Conserved strings in an Ising model with transverse fields on some sites on a triangle with three tails

Each site has a spin ½ with Pauli matrices X, Y, Z, and a string is a product of these. Find the lowest eigenvalue E₀, and the next, of
  (a) H = Z₁Z₂ + Z₁Z₃ + Z₁Z₄ + Z₂Z₃ + Z₂Z₅ + Z₃Z₆ − 2X₂ − 3X₄
  (b) H = −Z₁Z₂ − Z₁Z₃ − Z₁Z₄ − Z₂Z₃ − Z₂Z₅ − Z₃Z₆ − X₃ − X₅
  (c) H = 2Z₁Z₂ + 2Z₁Z₃ − Z₁Z₄ + 2Z₂Z₃ − Z₂Z₅ − Z₃Z₆ − X₃ − 3X₄

Lower bounds are rounded down. Percentages come from the rounded numbers as printed.

(a) A sum Σ aP of mutually anticommuting strings squares to Σ a², so it is at least −√(Σ a²). Splitting the terms into such groups,
  −2X₂ + Z₁Z₂ ≥ −√(4 + 1) = −√5
  −3X₄ + Z₁Z₄ ≥ −√(9 + 1) = −√10
  Z₁Z₃ + Z₂Z₃ + Z₂Z₅ + Z₃Z₆ ≥ −4 (term by term)
and E₀ ≥ −4 − √5 − √10 ≥ −9.3984.

The independent strings q₁ = Z₁Z₃, q₂ = Z₁Z₅ and q₃ = Z₃Z₆ commute with each other and with every term, so each can be set to ±1. Since Z₂Z₃ = q₁·Z₁Z₂, Z₂Z₅ = q₂·Z₁Z₂, Z₁Z₃ = q₁, Z₃Z₆ = q₃,
  H = q₁ + q₃ + (1 + q₁ + q₂)Z₁Z₂ − 2X₂ + Z₁Z₄ − 3X₄.
Here Z₁Z₂ and X₂ anticommute, and Z₁Z₄ and X₄ anticommute, while the two groups commute. In a sector both groups and their product are traceless, so each gives a square root with either sign.

Each row is a sector. Its lowest level is the constant, if any, minus the length of each vector of coefficients.
q₁ q₂ q₃ | constant | coefficients of Z₁Z₂, X₂ | coefficients of Z₁Z₄, X₄ | lowest level
+ + + | 2 | (3, −2) | (1, −3) | 2 − √10 − √13 ≈ −4.768
+ + − | 0 | (3, −2) | (1, −3) | −√10 − √13 ≈ −6.768
+ − + | 2 | (1, −2) | (1, −3) | 2 − √5 − √10 ≈ −3.398
+ − − | 0 | (1, −2) | (1, −3) | −√5 − √10 ≈ −5.398
− + + | 0 | (1, −2) | (1, −3) | −√5 − √10 ≈ −5.398
− + − | −2 | (1, −2) | (1, −3) | −2 − √5 − √10 ≈ −7.398
− − + | 0 | (−1, −2) | (1, −3) | −√5 − √10 ≈ −5.398
− − − | −2 | (−1, −2) | (1, −3) | −2 − √5 − √10 ≈ −7.398

Each choice of the q's and of the roots' signs holds two states. So E₀ = −2 − √5 − √10 ≈ −7.3983, with four states. The next level is −√10 − √13, and the gap is 2 + √5 − √13 ≈ 0.6305. The first bound was 27% too low.

(b) Grouping the terms,
  −X₃ − Z₁Z₃ ≥ −√(1 + 1) = −√2
  −X₅ − Z₂Z₅ ≥ −√(1 + 1) = −√2
  −Z₁Z₂ − Z₂Z₃ − Z₁Z₄ − Z₃Z₆ ≥ −4 (term by term)
and E₀ ≥ −4 − 2√2 ≥ −6.8285.

The independent strings q₁ = Z₁Z₂, q₂ = Z₁Z₄ and q₃ = Z₁Z₆ commute with each other and with every term, so each can be set to ±1. Since Z₂Z₃ = q₁·Z₁Z₃, Z₃Z₆ = q₃·Z₁Z₃, Z₁Z₂ = q₁, Z₁Z₄ = q₂,
  H = −q₁ − q₂ + (−1 − q₁ − q₃)Z₁Z₃ − X₃ − Z₂Z₅ − X₅.
Here Z₁Z₃ and X₃ anticommute, and Z₂Z₅ and X₅ anticommute, while the two groups commute. In a sector both groups and their product are traceless, so each gives a square root with either sign.

q₁ q₂ q₃ | constant | coefficients of Z₁Z₃, X₃ | coefficients of Z₂Z₅, X₅ | lowest level
+ + + | −2 | (−3, −1) | (−1, −1) | −2 − √2 − √10 ≈ −6.576
+ + − | −2 | (−1, −1) | (−1, −1) | −2 − 2√2 ≈ −4.828
+ − + | 0 | (−3, −1) | (−1, −1) | −√2 − √10 ≈ −4.576
+ − − | 0 | (−1, −1) | (−1, −1) | −2√2 ≈ −2.828
− + + | 0 | (−1, −1) | (−1, −1) | −2√2 ≈ −2.828
− + − | 0 | (1, −1) | (−1, −1) | −2√2 ≈ −2.828
− − + | 2 | (−1, −1) | (−1, −1) | 2 − 2√2 ≈ −0.828
− − − | 2 | (1, −1) | (−1, −1) | 2 − 2√2 ≈ −0.828

Each choice of the q's and of the roots' signs holds two states. So E₀ = −2 − √2 − √10 ≈ −6.5765, with two states. The next level is −2 − 2√2, and the gap is −√2 + √10 ≈ 1.7481. The first bound was 3.8% too low.

(c) Grouping the terms,
  −X₃ + 2Z₁Z₃ ≥ −√(1 + 4) = −√5
  −3X₄ − Z₁Z₄ ≥ −√(9 + 1) = −√10
  2Z₁Z₂ + 2Z₂Z₃ − Z₂Z₅ − Z₃Z₆ ≥ −6 (term by term)
and E₀ ≥ −6 − √5 − √10 ≥ −11.3984.

The independent strings q₁ = Z₁Z₂, q₂ = Z₂Z₅ and q₃ = Z₁Z₆ commute with each other and with every term, so each can be set to ±1. Since Z₂Z₃ = q₁·Z₁Z₃, Z₃Z₆ = q₃·Z₁Z₃, Z₁Z₂ = q₁, Z₂Z₅ = q₂,
  H = 2q₁ − q₂ + (2 + 2q₁ − q₃)Z₁Z₃ − X₃ − Z₁Z₄ − 3X₄.
Here Z₁Z₃ and X₃ anticommute, and Z₁Z₄ and X₄ anticommute, while the two groups commute. In a sector both groups and their product are traceless, so each gives a square root with either sign.

q₁ q₂ q₃ | constant | coefficients of Z₁Z₃, X₃ | coefficients of Z₁Z₄, X₄ | lowest level
+ + + | 1 | (3, −1) | (−1, −3) | 1 − 2√10 ≈ −5.325
+ + − | 1 | (5, −1) | (−1, −3) | 1 − √10 − √26 ≈ −7.261
+ − + | 3 | (3, −1) | (−1, −3) | 3 − 2√10 ≈ −3.325
+ − − | 3 | (5, −1) | (−1, −3) | 3 − √10 − √26 ≈ −5.261
− + + | −3 | (−1, −1) | (−1, −3) | −3 − √2 − √10 ≈ −7.576
− + − | −3 | (1, −1) | (−1, −3) | −3 − √2 − √10 ≈ −7.576
− − + | −1 | (−1, −1) | (−1, −3) | −1 − √2 − √10 ≈ −5.576
− − − | −1 | (1, −1) | (−1, −3) | −1 − √2 − √10 ≈ −5.576

Each choice of the q's and of the roots' signs holds two states. So E₀ = −3 − √2 − √10 ≈ −7.5765, with four states. The next level is 1 − √10 − √26, and the gap is 4 + √2 − √26 ≈ 0.3152. The first bound was 50% too low.